An atom without the Pauli principle: 18 bosons around a charge 36

In atomic units and in the continuum, 18 bosons of unit mass around a fixed charge 36 have H = Σ (pᵢ²/2 − 36/rᵢ) + Σ 1/rᵢⱼ, with 153 pairs. Bound the lowest energy E.

Final and intermediate bounds are rounded outwards (lower ones down, upper ones up). Gaps and percentages come from the printed numbers.

1. No repulsion. All 18 can be in 1s, so E ≥ −18·36²/2 = −11664.

2. Pair projections. Let Pᵢ project particle i on e^(−36r), outside which its energy is at least −162. Two particles in e^(−36r) have ⟨r₁₂⟩ = 35/576, so by Cauchy–Schwarz 1/rᵢⱼ ≥ (576/35)PᵢPⱼ. With n = Σ Pᵢ,
H ≥ −2916 − 486n + (288/35)n(n − 1).
Raising n lowers this while n < 945/32, so the worst n is 18: E ≥ −2916 − 8748 + 88128/35 = −320112/35 ≥ −9147.

3. Hulthén screening. With v = δ/(e^(δr) − 1), 18 bosons in the potential −36v have at least S = −9(36 − δ/2)² = −11664 + 324δ − 9δ²/4. A cloud with potential Q(1/r − v) turns p²/2 − 36/r into Q/36 of the screened operator plus 1 − Q/36 of the bare one, and each is filled separately. The kernel w = 1/r − v has a positive Fourier transform (Mathieu's inequality), and w(0) = δ/2. So the w-energy of 18 unit charges and a central −Q, self-energies included, isn't negative: Σ 1/rᵢⱼ ≥ QΣ w(rᵢ) − (18 + Q²)δ/4. Here and below, the rows show the best Q from a scan of integers, and a few others.
Q = 9: E ≥ (1/4)S − (3/4)·11664 − (18/4 + 81/4)δ ≥ −11664 + 56.25δ − 0.5625δ², at least −10258 for δ = 50.
Q = 12: E ≥ (1/3)S − (2/3)·11664 − (18/4 + 144/4)δ ≥ −11664 + 67.5δ − 0.75δ², at least −10146 for δ = 45.
Q = 18: E ≥ (1/2)S − (1/2)·11664 − (18/4 + 324/4)δ ≥ −11664 + 76.5δ − 1.125δ², at least −10364 for δ = 34.

4. Onsager's inequality with a fitted potential. The kernel (1 − e^(−μr))/r < 1/r is positive definite, and completing its square about a potential u(r)/r with u(0) = 0 gives Σ 1/rᵢⱼ ≥ Σ u(rᵢ)/rᵢ − ½∫(u′² + u″²/μ²)dr − 9μ. Choose a positive orbital φ with the cusp 36, and read off the Φ = u/r that makes it the ground state of p²/2 − 36/r + Φ. The rows are at and near φ's optimized power.
For φ = y^0.3·e^(−29.4r) with y = 1/(1 + 22r), the level is −432.18 and Φ = 339.24y + 94.38y². Then u′ = 244.86y² + 188.76y³, u″ = −22(489.72y³ + 566.28y⁴) and dr = −dy/(22y²), so
∫u′² = (244.86²/3 + 244.86·94.38 + 0.8·94.38²)/22 ≤ 2283, ∫u″² = 22·(0.8·244.86² + 4·244.86·94.38 + 36·94.38²/7) ≤ 4097000,
and μ = 80 gives E ≥ −18·432.18 − 2283/2 − 4097000/(2·80²) − 720 ≥ −9961.
For φ = y^0.7·e^(−26.9r) with y = 1/(1 + 13r), the level is −361.805 and Φ = 363.09y + 100.555y². Then u′ = 262.535y² + 201.11y³, u″ = −13(525.07y³ + 603.33y⁴) and dr = −dy/(13y²), so
∫u′² = (262.535²/3 + 262.535·100.555 + 0.8·100.555²)/13 ≤ 4421, ∫u″² = 13·(0.8·262.535² + 4·262.535·100.555 + 36·100.555²/7) ≤ 2766000,
and μ = 70 gives E ≥ −18·361.805 − 4421/2 − 2766000/(2·70²) − 630 ≥ −9636.
For φ = y·e^(−26r) with y = 1/(1 + 10r), the level is −338 and Φ = 360y + 100y². Then u′ = 260y² + 200y³, u″ = −10(520y³ + 600y⁴) and dr = −dy/(10y²), so
∫u′² = (260²/3 + 260·100 + 0.8·100²)/10 ≤ 5654, ∫u″² = 10·(0.8·260² + 4·260·100 + 36·100²/7) ≤ 2096000,
and μ = 60 gives E ≥ −18·338 − 5654/2 − 2096000/(2·60²) − 540 ≥ −9743.

5. A trial state. All 18 in e^(−ζr), where ⟨1/r₁₂⟩ = 5ζ/8, have ⟨H⟩ = 9ζ² − 648ζ + 765ζ/8. At ζ = 491/16, E ≤ −18·(491/16)²/2 ≤ −8475.

Result: −9147 ≤ E ≤ −8475. Relative to the trial energy's rise above step 1, 3189, the gaps are 21.1% (pair projections), 52.4% (Onsager, Hulthén cloud) and 36.4% (Onsager, fitted orbital). The best product state has −8512 (uncertified), 635 above the lower bound and 37 below the upper. For the power 0.7, the terms in μ come to about 912, or 78.6% of that bound's gap of 1161.

Second case. 18 bosons of unit mass around a fixed charge 54 have H = Σ (pᵢ²/2 − 54/rᵢ) + Σ 1/rᵢⱼ, with 153 pairs.

1. No repulsion. All 18 can be in 1s, so E ≥ −18·54²/2 = −26244.

2. Pair projections. Let Pᵢ project particle i on e^(−54r), outside which its energy is at least −729/2. Two particles in e^(−54r) have ⟨r₁₂⟩ = 35/864, so by Cauchy–Schwarz 1/rᵢⱼ ≥ (864/35)PᵢPⱼ. With n = Σ Pᵢ,
H ≥ −6561 − 2187n/2 + (432/35)n(n − 1).
Raising n lowers this while n < 2835/64, so the worst n is 18: E ≥ −6561 − 19683 + 132192/35 = −786348/35 ≥ −22468.

3. Hulthén screening. With v = δ/(e^(δr) − 1), 18 bosons in the potential −54v have at least S = −9(54 − δ/2)² = −26244 + 486δ − 9δ²/4.
Q = 9: E ≥ (1/6)S − (5/6)·26244 − (18/4 + 81/4)δ ≥ −26244 + 56.25δ − 0.375δ², at least −24135 for δ = 75.
Q = 12: E ≥ (2/9)S − (7/9)·26244 − (18/4 + 144/4)δ ≥ −26244 + 67.5δ − 0.5δ², at least −23966 for δ = 68.
Q = 18: E ≥ (1/3)S − (2/3)·26244 − (18/4 + 324/4)δ ≥ −26244 + 76.5δ − 0.75δ², at least −24294 for δ = 51.

4. Onsager's inequality with a fitted potential. The kernel (1 − e^(−μr))/r < 1/r is positive definite, and completing its square about a potential u(r)/r with u(0) = 0 gives Σ 1/rᵢⱼ ≥ Σ u(rᵢ)/rᵢ − ½∫(u′² + u″²/μ²)dr − 9μ.
For φ = y^0.2·e^(−47r) with y = 1/(1 + 35r), the level is −1104.5 and Φ = 574y + 147y². Then u′ = 427y² + 294y³, u″ = −35(854y³ + 882y⁴) and dr = −dy/(35y²), so
∫u′² = (427²/3 + 427·147 + 0.8·147²)/35 ≤ 4024, ∫u″² = 35·(0.8·427² + 4·427·147 + 36·147²/7) ≤ 17790000,
and μ = 130 gives E ≥ −18·1104.5 − 4024/2 − 17790000/(2·130²) − 1170 ≥ −23590.
For φ = y^0.4·e^(−45.2r) with y = 1/(1 + 22r), the level is −1021.52 and Φ = 591.36y + 135.52y². Then u′ = 455.84y² + 271.04y³, u″ = −22(911.68y³ + 813.12y⁴) and dr = −dy/(22y²), so
∫u′² = (455.84²/3 + 455.84·135.52 + 0.8·135.52²)/22 ≤ 6625, ∫u″² = 22·(0.8·455.84² + 4·455.84·135.52 + 36·135.52²/7) ≤ 11180000,
and μ = 100 gives E ≥ −18·1021.52 − 6625/2 − 11180000/(2·100²) − 900 ≥ −23159.
For φ = y^0.8·e^(−43.6r) with y = 1/(1 + 13r), the level is −950.48 and Φ = 588.64y + 121.68y². Then u′ = 466.96y² + 243.36y³, u″ = −13(933.92y³ + 730.08y⁴) and dr = −dy/(13y²), so
∫u′² = (466.96²/3 + 466.96·121.68 + 0.8·121.68²)/13 ≤ 10880, ∫u″² = 13·(0.8·466.96² + 4·466.96·121.68 + 36·121.68²/7) ≤ 6213000,
and μ = 90 gives E ≥ −18·950.48 − 10880/2 − 6213000/(2·90²) − 810 ≥ −23743.

5. A trial state. All 18 in e^(−ζr), where ⟨1/r₁₂⟩ = 5ζ/8, have ⟨H⟩ = 9ζ² − 972ζ + 765ζ/8. At ζ = 779/16, E ≤ −18·(779/16)²/2 ≤ −21334.

Result: −22468 ≤ E ≤ −21334. Relative to the trial energy's rise above step 1, 4910, the gaps are 23.1% (pair projections), 53.6% (Onsager, Hulthén cloud) and 37.2% (Onsager, fitted orbital). The best product state has −21370 (uncertified). For the power 0.4, the terms in μ come to about 1459, or 79.9% of that bound's gap of 1825.

Third case. 18 bosons of unit mass around a fixed charge 110 have H = Σ (pᵢ²/2 − 110/rᵢ) + Σ 1/rᵢⱼ, with 153 pairs.

1. No repulsion. All 18 can be in 1s, so E ≥ −18·110²/2 = −108900.

2. Pair projections. Let Pᵢ project particle i on e^(−110r), outside which its energy is at least −3025/2. Two particles in e^(−110r) have ⟨r₁₂⟩ = 7/352, so by Cauchy–Schwarz 1/rᵢⱼ ≥ (352/7)PᵢPⱼ. With n = Σ Pᵢ,
H ≥ −27225 − 9075n/2 + (176/7)n(n − 1).
Raising n lowers this while n < 5775/64, so the worst n is 18: E ≥ −27225 − 81675 + 53856/7 = −708444/7 ≥ −101210.

3. Onsager's inequality with a fitted potential. The kernel (1 − e^(−μr))/r < 1/r is positive definite, and completing its square about a potential u(r)/r with u(0) = 0 gives Σ 1/rᵢⱼ ≥ Σ u(rᵢ)/rᵢ − ½∫(u′² + u″²/μ²)dr − 9μ.
For φ = y^0.1·e^(−103r) with y = 1/(1 + 70r), the level is −5304.5 and Φ = 1211y + 269.5y². Then u′ = 941.5y² + 539y³, u″ = −70(1883y³ + 1617y⁴) and dr = −dy/(70y²), so
∫u′² = (941.5²/3 + 941.5·269.5 + 0.8·269.5²)/70 ≤ 8676, ∫u″² = 70·(0.8·941.5² + 4·941.5·269.5 + 36·269.5²/7) ≤ 146900000,
and μ = 250 gives E ≥ −18·5304.5 − 8676/2 − 146900000/(2·250²) − 2250 ≥ −103250.
For φ = y^0.19·e^(−101.07r) with y = 1/(1 + 47r), the level is −5107.57245 and Φ = 1322.2651y + 249.72745y². Then u′ = 1072.53765y² + 499.4549y³, u″ = −47(2145.0753y³ + 1498.3647y⁴) and dr = −dy/(47y²), so
∫u′² = (1072.53765²/3 + 1072.53765·249.72745 + 0.8·249.72745²)/47 ≤ 14920, ∫u″² = 47·(0.8·1072.53765² + 4·1072.53765·249.72745 + 36·249.72745²/7) ≤ 108700000,
and μ = 230 gives E ≥ −18·5107.57245 − 14920/2 − 108700000/(2·230²) − 2070 ≥ −102500.
For φ = y^0.4·e^(−100.8r) with y = 1/(1 + 23r), the level is −5080.32 and Φ = 1138.96y + 148.12y². Then u′ = 990.84y² + 296.24y³, u″ = −23(1981.68y³ + 888.72y⁴) and dr = −dy/(23y²), so
∫u′² = (990.84²/3 + 990.84·148.12 + 0.8·148.12²)/23 ≤ 21380, ∫u″² = 23·(0.8·990.84² + 4·990.84·148.12 + 36·148.12²/7) ≤ 34170000,
and μ = 160 gives E ≥ −18·5080.32 − 21380/2 − 34170000/(2·160²) − 1440 ≥ −104250.

4. A trial state. All 18 in e^(−ζr), where ⟨1/r₁₂⟩ = 5ζ/8, have ⟨H⟩ = 9ζ² − 1980ζ + 765ζ/8. At ζ = 1675/16, E ≤ −18·(1675/16)²/2 ≤ −98630.

Result: −101210 ≤ E ≤ −98630. Relative to the trial energy's rise above step 1, 10270, the gaps are 25.1% (pair projections) and 37.7% (Onsager, fitted orbital). The best product state has −98670 (uncertified). For the power 0.19, the terms in μ come to about 3100, or 80.1% of that bound's gap of 3870.